Bounding H² instead of H: the Majorana–Hubbard model on a graph of six sites and seven bonds

The γᵢ are Hermitian, with γᵢγⱼ + γⱼγᵢ = 2δᵢⱼ, and act on 8 states, of both fermion parities. A string is a Hermitian product such as iγ₁γ₂, and squares to 1. Enclose the lowest eigenvalue E₀ of
  (a) H = 3iγ₁γ₂ + 3iγ₁γ₃ + 3iγ₂γ₄ + 3iγ₃γ₅ + 3iγ₄γ₅ + 3iγ₄γ₆ + 3iγ₅γ₆ + 2γ₁γ₂γ₃γ₄
  (b) H = −iγ₁γ₂ − iγ₁γ₃ − iγ₂γ₄ − iγ₃γ₅ + 2iγ₄γ₅ + 2iγ₄γ₆ + 2iγ₅γ₆ − γ₂γ₃γ₄γ₅

Bounds are rounded outwards (lower ones down, upper ones up). Percentages come from the rounded numbers as printed.

(a) A sum Σ aP of mutually anticommuting strings squares to Σ a², so it is at least −√(Σ a²). Splitting the terms into such groups,
  3iγ₁γ₂ + 3iγ₁γ₃ ≥ −√(9 + 9) = −3√2
  3iγ₂γ₄ + 3iγ₄γ₅ + 3iγ₄γ₆ ≥ −√(9 + 9 + 9) = −3√3
  3iγ₃γ₅ + 3iγ₅γ₆ ≥ −√(9 + 9) = −3√2
  2γ₁γ₂γ₃γ₄ ≥ −2
and E₀ ≥ −2 − 6√2 − 3√3 ≥ −15.6815.

In H², only commuting pairs leave cross terms:
  2(3iγ₁γ₂)(3iγ₃γ₅) = −18γ₁γ₂γ₃γ₅
  2(3iγ₁γ₂)(3iγ₄γ₅) = −18γ₁γ₂γ₄γ₅
  2(3iγ₁γ₂)(3iγ₄γ₆) = −18γ₁γ₂γ₄γ₆
  2(3iγ₁γ₂)(3iγ₅γ₆) = −18γ₁γ₂γ₅γ₆
  2(3iγ₁γ₂)(2γ₁γ₂γ₃γ₄) = −12iγ₃γ₄
  2(3iγ₁γ₃)(3iγ₂γ₄) = 18γ₁γ₂γ₃γ₄
  2(3iγ₁γ₃)(3iγ₄γ₅) = −18γ₁γ₃γ₄γ₅
  2(3iγ₁γ₃)(3iγ₄γ₆) = −18γ₁γ₃γ₄γ₆
  2(3iγ₁γ₃)(3iγ₅γ₆) = −18γ₁γ₃γ₅γ₆
  2(3iγ₁γ₃)(2γ₁γ₂γ₃γ₄) = 12iγ₂γ₄
  2(3iγ₂γ₄)(3iγ₃γ₅) = 18γ₂γ₃γ₄γ₅
  2(3iγ₂γ₄)(3iγ₅γ₆) = −18γ₂γ₄γ₅γ₆
  2(3iγ₂γ₄)(2γ₁γ₂γ₃γ₄) = 12iγ₁γ₃
  2(3iγ₃γ₅)(3iγ₄γ₆) = 18γ₃γ₄γ₅γ₆
  2(3iγ₅γ₆)(2γ₁γ₂γ₃γ₄) = 12iγ₁γ₂γ₃γ₄γ₅γ₆
So H² = 67 − 18γ₁γ₂γ₃γ₅ − 18γ₁γ₂γ₄γ₅ − 18γ₁γ₂γ₄γ₆ − 18γ₁γ₂γ₅γ₆ − 12iγ₃γ₄ + 18γ₁γ₂γ₃γ₄ − 18γ₁γ₃γ₄γ₅ − 18γ₁γ₃γ₄γ₆ − 18γ₁γ₃γ₅γ₆ + 12iγ₂γ₄ + 18γ₂γ₃γ₄γ₅ − 18γ₂γ₄γ₅γ₆ + 12iγ₁γ₃ + 18γ₃γ₄γ₅γ₆ + 12iγ₁γ₂γ₃γ₄γ₅γ₆. Shifting H cancels γ₁γ₂γ₃γ₄: (H − 9/2)² = 349/4 − 18γ₁γ₂γ₃γ₅ − 18γ₁γ₂γ₄γ₅ − 18γ₁γ₂γ₄γ₆ − 18γ₁γ₂γ₅γ₆ − 12iγ₃γ₄ − 27iγ₁γ₂ − 18γ₁γ₃γ₄γ₅ − 18γ₁γ₃γ₄γ₆ − 18γ₁γ₃γ₅γ₆ − 15iγ₂γ₄ − 15iγ₁γ₃ + 18γ₂γ₃γ₄γ₅ − 18γ₂γ₄γ₅γ₆ + 18γ₃γ₄γ₅γ₆ − 27iγ₃γ₅ − 27iγ₅γ₆ − 27iγ₄γ₆ − 27iγ₄γ₅ + 12iγ₁γ₂γ₃γ₄γ₅γ₆.

Grouping again,
  −27iγ₁γ₂ − 18γ₁γ₃γ₄γ₆ − 18γ₁γ₃γ₅γ₆ ≤ √(729 + 324 + 324) = 9√17
  −15iγ₁γ₃ − 18γ₁γ₂γ₄γ₆ ≤ √(225 + 324) = 3√61
  −15iγ₂γ₄ − 18γ₁γ₂γ₃γ₅ − 27iγ₄γ₅ − 18γ₁γ₂γ₅γ₆ ≤ √(225 + 324 + 729 + 324) = 3√178
  −12iγ₃γ₄ − 27iγ₃γ₅ − 18γ₂γ₄γ₅γ₆ ≤ √(144 + 729 + 324) = 3√133
  −18γ₁γ₂γ₄γ₅ − 18γ₁γ₃γ₄γ₅ + 18γ₂γ₃γ₄γ₅ − 27iγ₄γ₆ − 27iγ₅γ₆ ≤ √(324 + 324 + 324 + 729 + 729) = 9√30
  18γ₃γ₄γ₅γ₆ + 12iγ₁γ₂γ₃γ₄γ₅γ₆ ≤ 30 (term by term)
Thus (H − 9/2)² ≤ 469/4 + 9√17 + 9√30 + 3√61 + 3√133 + 3√178 and E₀ ≥ −12.8697.

For an upper bound, start from the state with iγ₁γ₃ = iγ₂γ₄ = iγ₅γ₆ = −1. With c = cos θ and s = sin θ, U = exp(iθG/2) has U†PU = cP + i·sPG if P anticommutes with G. Apply U in turn for
  G = iγ₃γ₆, c₁ = 4/5, s₁ = 3/5
  G = iγ₂γ₆, c₂ = 3/5, s₂ = −4/5
  G = iγ₂γ₃, c₃ = 12/13, s₃ = −5/13
  G = iγ₄γ₆, c₄ = 4/5, s₄ = 3/5
Only products of the fixed strings have nonzero means in the starting state, so ⟨iγ₁γ₂⟩ = s₁s₂c₃ + c₁s₃ = −244/325, ⟨iγ₁γ₃⟩ = −c₁c₃ + s₁s₂s₃ = −36/65, ⟨iγ₂γ₄⟩ = −c₂c₃c₄ = −144/325, ⟨iγ₃γ₅⟩ = −s₁c₃ − c₁s₂s₃ = −4/5, ⟨iγ₄γ₅⟩ = −c₁c₂s₄ = −36/125, ⟨iγ₄γ₆⟩ = s₂ = −4/5, ⟨iγ₅γ₆⟩ = −c₁c₂c₄ = −48/125, ⟨γ₁γ₂γ₃γ₄⟩ = c₁c₂c₄ = 48/125. This gives ⟨H⟩ = 3·(−244/325) + 3·(−36/65) + 3·(−144/325) + 3·(−4/5) + 3·(−36/125) + 3·(−4/5) + 3·(−48/125) + 2·(48/125) ≤ −11.2910.

Hence −12.8697 ≤ E₀ ≤ −11.2910, a gap of 14% of the trial energy's depth below the spectrum's mean (at 0). Numerically (uncertified) E₀ ≈ −11.5136, so the lower bound has 86% of the slack.

(b) Grouping the terms,
  −iγ₁γ₂ − iγ₁γ₃ − γ₂γ₃γ₄γ₅ ≥ −√(1 + 1 + 1) = −√3
  2iγ₄γ₅ + 2iγ₄γ₆ + 2iγ₅γ₆ ≥ −√(4 + 4 + 4) = −2√3
  −iγ₂γ₄ − iγ₃γ₅ ≥ −2 (term by term)
and E₀ ≥ −2 − 3√3 ≥ −7.1962.

The cross terms are
  2(−iγ₁γ₂)(−iγ₃γ₅) = −2γ₁γ₂γ₃γ₅
  2(−iγ₁γ₂)(2iγ₄γ₅) = 4γ₁γ₂γ₄γ₅
  2(−iγ₁γ₂)(2iγ₄γ₆) = 4γ₁γ₂γ₄γ₆
  2(−iγ₁γ₂)(2iγ₅γ₆) = 4γ₁γ₂γ₅γ₆
  2(−iγ₁γ₃)(−iγ₂γ₄) = 2γ₁γ₂γ₃γ₄
  2(−iγ₁γ₃)(2iγ₄γ₅) = 4γ₁γ₃γ₄γ₅
  2(−iγ₁γ₃)(2iγ₄γ₆) = 4γ₁γ₃γ₄γ₆
  2(−iγ₁γ₃)(2iγ₅γ₆) = 4γ₁γ₃γ₅γ₆
  2(−iγ₂γ₄)(−iγ₃γ₅) = 2γ₂γ₃γ₄γ₅
  2(−iγ₂γ₄)(2iγ₅γ₆) = 4γ₂γ₄γ₅γ₆
  2(−iγ₂γ₄)(−γ₂γ₃γ₄γ₅) = 2iγ₃γ₅
  2(−iγ₃γ₅)(2iγ₄γ₆) = −4γ₃γ₄γ₅γ₆
  2(−iγ₃γ₅)(−γ₂γ₃γ₄γ₅) = 2iγ₂γ₄
  2(2iγ₄γ₅)(−γ₂γ₃γ₄γ₅) = 4iγ₂γ₃
So H² = 17 + 4iγ₂γ₃ − 2γ₁γ₂γ₃γ₅ + 4γ₁γ₂γ₄γ₅ + 4γ₁γ₂γ₄γ₆ + 4γ₁γ₂γ₅γ₆ + 4γ₁γ₃γ₄γ₅ + 2γ₁γ₂γ₃γ₄ + 4γ₁γ₃γ₄γ₆ + 4γ₁γ₃γ₅γ₆ + 2γ₂γ₃γ₄γ₅ + 4γ₂γ₄γ₅γ₆ + 2iγ₃γ₅ − 4γ₃γ₄γ₅γ₆ + 2iγ₂γ₄.

Grouping again,
  4iγ₂γ₃ + 4γ₁γ₂γ₄γ₅ + 4γ₁γ₂γ₄γ₆ + 4γ₁γ₂γ₅γ₆ + 4γ₂γ₄γ₅γ₆ ≤ √(16 + 16 + 16 + 16 + 16) = 4√5
  2γ₁γ₂γ₃γ₄ − 2γ₁γ₂γ₃γ₅ + 2γ₂γ₃γ₄γ₅ ≤ √(4 + 4 + 4) = 2√3
  4γ₁γ₃γ₄γ₅ + 4γ₁γ₃γ₄γ₆ + 4γ₁γ₃γ₅γ₆ − 4γ₃γ₄γ₅γ₆ ≤ √(16 + 16 + 16 + 16) = 8
  2iγ₂γ₄ + 2iγ₃γ₅ ≤ 4 (term by term)
Thus H² ≤ 29 + 2√3 + 4√5 and E₀ ≥ −6.435.

For an upper bound, start from the state with iγ₁γ₃ = iγ₂γ₄ = 1, iγ₅γ₆ = −1. Apply U in turn for
  G = iγ₂γ₆, c₁ = 4/5, s₁ = 3/5
  G = iγ₁γ₅, c₂ = 21/29, s₂ = −20/29
  G = iγ₂γ₅, c₃ = 15/17, s₃ = 8/17
  G = iγ₂γ₃, c₄ = 24/25, s₄ = −7/25
Then ⟨iγ₁γ₂⟩ = −s₁s₂c₃c₄ − c₂s₄ = 6819/12325, ⟨iγ₁γ₃⟩ = c₂c₄ − s₁s₂c₃s₄ = 252/425, ⟨iγ₂γ₄⟩ = c₁c₃c₄ = 288/425, ⟨iγ₃γ₅⟩ = −s₂c₃c₄ − s₁c₂s₄ = 43497/61625, ⟨iγ₄γ₅⟩ = −c₁s₃ = −32/85, ⟨iγ₄γ₆⟩ = −s₁ = −3/5, ⟨iγ₅γ₆⟩ = −c₁c₂c₃ = −252/493, ⟨γ₂γ₃γ₄γ₅⟩ = −c₁s₂ = 16/29. This gives ⟨H⟩ = −6819/12325 − 252/425 − 288/425 − 43497/61625 + 2·(−32/85) + 2·(−3/5) + 2·(−252/493) − 16/29 ≤ −6.0566.

Hence −6.435 ≤ E₀ ≤ −6.0566, a gap of 6.2% of the trial energy's depth below the spectrum's mean (at 0). Numerically E₀ ≈ −6.1677, so the lower bound has 71% of the slack.